The magnetization curve of a spin-½ Heisenberg strip with three sites and two octagons per cell

Each cell n ∈ ℤ has spins aₙ, bₙ and cₙ of length ½ (ħ = 1), and

H = H₀ − h Sᶻ_total, with H₀ = Σₙ [aₙ·bₙ + bₙ·cₙ₊₁ + aₙ·cₙ + cₙ·aₙ₊₂].

Bound M, the ground state's Sᶻ per cell, for h ≥ 0.

Bounds on energies, M and h are rounded outwards (lower ones down, upper ones up). Widths come from the printed bounds.

Let e(h) be the ground-state energy per cell. At h = 2, the translates of

K = 0.75 a₂·b₂ + 0.25 a₃·b₃ + b₂·c₃ + a₃·c₃ + c₁·a₃ − 0.5 aᶻ₂ − 1.5 aᶻ₃ − 1.75 bᶻ₂ − 0.25 bᶻ₃ − 0.75 cᶻ₁ − 1.25 cᶻ₃

add up to H. The cluster also holds c₂, which this operator leaves free but the sectors count. The lowest sectors of K begin at −2.257 for total Sᶻ = −½ (35 states), −2.4852 for ½ (35), −2.4852 for 3/2 (21) and −2.482 for 5/2 (7). So e(2) ≥ −2.486.

Below, L ≤ e comes in the same way from clusters of up to ten spins, with the best added operator that cancels between translates. These are separate certificates, which are not printed, and L(2) = −2.371 improves on the bound from K. A matrix-product state with ⟨H₀⟩ ≤ ε and magnetization m (both rounded safely) gives e ≤ U = ε − hm, rounded up. Reversing all spins shows that M ≥ 0 for h > 0. A ground state at h is a trial state at h′, so (h′ − h)M ≤ U(h) − L(h′), and the best h′ on each side gives the last column. A cluster certificate proves M = 1.5 for h > 2.781.

h | ε | m | U | L | proved M
0 | −1.5163 | 0 | −1.5163 | −1.617 | within ±0.22
0.25 | −1.5068 | 0.0704 | −1.5244 | −1.62 | 0 to 0.32
0.5 | −1.4697 | 0.1686 | −1.554 | −1.635 | 0 to 0.42
0.75 | −1.4015 | 0.2774 | −1.6095 | −1.68 | 0 to 0.54
1 | −1.2991 | 0.3943 | −1.6934 | −1.762 | 0.11 to 0.66
1.25 | −1.1705 | 0.5088 | −1.8065 | −1.879 | 0.25 to 0.76
1.5 | −1.0169 | 0.6205 | −1.9476 | −2.02 | 0.37 to 0.85
1.75 | −0.8314 | 0.7346 | −2.1169 | −2.182 | 0.47 to 0.96
2 | −0.6132 | 0.8509 | −2.315 | −2.371 | 0.59 to 1.05
2.25 | −0.3376 | 0.9804 | −2.5435 | −2.596 | 0.72 to 1.18
2.5 | 0.0648 | 1.1493 | −2.8084 | −2.838 | 0.87 to 1.31
2.75 | 0.7769 | 1.4194 | −3.1264 | −3.134 | 1.15 to 1.495
3 | 1 | 1.5 | −3.5 | −3.5 | 1.5

The trial magnetization rises at every step of this grid until it saturates.

At h = 1.5, the rows 1 and 2 give (−1.762 + 1.9476)/0.5 ≤ M ≤ (−1.9476 + 2.371)/0.5. That interval depends on the cluster (a run of sites in the order a₁, b₁, c₁, a₂, …) as follows. The row c₁…c₃ beats the −2.486 of K on the same cluster, because K has only simple weights and no other added operator.

best of up to three clusters of each length, by the sum of both L | L(1) | L(2) | M(1.5) | width, as a part of saturation | time
b₁…a₃ | −2.288 | −2.631 | 0 to 1.37 | 91% | 0.1 s
c₁…c₃ | −1.877 | −2.465 | 0.14 to 1.04 | 60% | 0.2 s
c₁…a₄ | −1.867 | −2.444 | 0.16 to 1.00 | 56% | 0.4 s
b₁…a₄ | −1.822 | −2.433 | 0.25 to 0.98 | 49% | 2 s
first table (up to 10 spins) | −1.762 | −2.371 | 0.37 to 0.85 | 32% | 13 s

The rounded table can't prove an exactly flat plateau, but it limits how wide one can be. A state of magnetization M has ⟨H₀⟩ ≥ L + hM for every row of the first table. To be a ground state it must lie at or below every trial energy, which is possible only between the fields listed here for chosen values of M.

M | ⟨H₀⟩ ≥ | lowest h | highest h
0 | −1.617 | 0 | (−1.4015 + 1.617)/0.2774 ≤ 0.78
1/2 | −1.254 | (−1.254 + 1.4015)/(0.5 − 0.2774) ≥ 0.66 | (−0.8314 + 1.254)/(0.7346 − 0.5) ≤ 1.81
1 | −0.338 | (−0.338 + 0.8314)/(1 − 0.7346) ≥ 1.85 | (0.7769 + 0.338)/(1.4194 − 1) ≤ 2.66